The low levels of Li₂H₇¹²⁺ as a piece of the square lattice

Nuclei 1–9, of charges 1, 1, 1, 3, 1, 3, 1, 1, 1, are fixed in the xy plane at (0,0), (1,0), (1,1), (1,2), (1,3), (2,3), (3,3), (4,3) and (4,4), in units of 0.5. An electron in ℝ³, at distances r₁, …, r₉ from them, has H = −½Δ − 1/r₁ − 1/r₂ − 1/r₃ − 3/r₄ − 1/r₅ − 3/r₆ − 1/r₇ − 1/r₈ − 1/r₉ in atomic units. Which levels lie below −8.405, and in what order?

Bounds are rounded outwards (lower ones down, upper ones up). Gaps come from the printed bounds.

The point group C₂v makes the sites within {1,9}, {2,8}, {3,7} and {4,6} equivalent. Its 4 symmetry sectors are named here by a function that belongs to each, about the centroid, (s) being the invariant one. The second level of (s) is called 2(s). One s orbital on each of the 9 sites spans 5×(s) and 4×(x+y), and the 27 p orbitals span 9×(s), 5×(z), 9×(x+y) and 4×(z(x+y)).

The table gives the distances Rᵢⱼ and, from their unrounded values, the potential of the other charges Zⱼ and ⟨H⟩ (rounded up) in each nucleus's own 1s orbital.
site | to 1,9 | to 2,8 | to 3,7 | to 4,6 | to 5 | Σ Zⱼ/Rᵢⱼ | 1s energy
1 | 2.83 | 0.5, 2.5 | 0.707, 2.12 | 1.12, 1.80 | 1.58 | 9.62 | −7.58
2 | 0.5, 2.5 | 2.12 | 0.5, 1.80 | 1, 1.58 | 1.5 | 11.0 | −8.10
3 | 0.707, 2.12 | 0.5, 1.80 | 1.41 | 0.5, 1.12 | 1 | 14.8 | −9.28
4 | 1.12, 1.80 | 1, 1.58 | 0.5, 1.12 | 0.707 | 0.5 | 12.2 | −16.0
5 | 1.58 (×2) | 1.5 (×2) | 1 (×2) | 0.5 (×2) | – | 16.6 | −9.63

By Birman–Schwinger, the levels below −(4.1)²/2 are as many as the eigenvalues above 4.1 of Σ ZᵢPᵢₙ/n, where Zᵢ is site i's charge and Pᵢₙ projects on its shell n of Sturmians (hydrogen orbitals with exponent 4.1) in the inner product of −½Δ + 8.405. Past shell N, replacing 1/n by 0 can only lower that count, and by 1/(N+1) only raise it. The larger count is finite once 13/(N+1) < 4.1, from N = 3 on. Interval arithmetic gives these numbers of levels in each sector, and of states in all:
N | (s) | (z) | (x+y) | others | states | time
2 | ≥1 | ≥0 | ≥0 | ≥0 | ≥1 | 20 ms
3 | 1–5 | 0–1 | 1–4 | 0–1 | 2–11 | 80 ms
4 | 2–4 | 1 | 1–2 | 0 | 4–7 | 90 ms
6 | 3 | 1 | 1–2 | 0 | 5–6 | 0.2 s
8 | 3 | 1 | 2 | 0 | 6 | 0.9 s
So exactly 6 states, not counting spin, lie below −8.405.

Moving the exponent from 4.1 until a count changes encloses each level E.
level | N=4 (0.4 s) | N=6 (0.6 s) | N=10 (6.4 s) | functions | last gap/(−E)
1(s) | [−18.2, −15.5] | [−17.66, −16.96] | [−17.52, −17.39] | 1005 | 0.7%
2(s) | [−11.6, −9.2] | [−11.04, −10.47] | [−10.946, −10.897] | 1005 | 0.4%
3(s) | [−9.89, −7.45] | [−9.42, −8.79] | [−9.327, −9.279] | 1005 | 0.5%
1(z) | [−10.1, −8.4] | [−9.77, −9.47] | [−9.723, −9.699] | 755 | 0.2%
1(x+y) | [−15.1, −11.6] | [−14.2, −13.0] | [−13.97, −13.78] | 975 | 1%
2(x+y) | [−10.3, −6.6] | [−9.43, −8.21] | [−9.18, −9.01] | 975 | 2%
Of 11 pairs of levels in different sectors, these columns order 5, 10 and 11. N = 10 proves 1(s) < 1(x+y) < 2(s) < 1(z) < 3(s) < 2(x+y).

The first excitation, to 1(x+y), costs between 3.42 and 3.74.

With all lengths times 0.5, N = 10 gives 1(s) in [−27.314, −27.264], 1(x+y) in [−18.537, −18.483], 2(s) in [−14.998, −14.967], 1(z) in [−13.4612, −13.4515], 3(s) in [−12.199, −12.161] and 2(x+y) in [−9.863, −9.788]. So these levels have the same order at both sizes.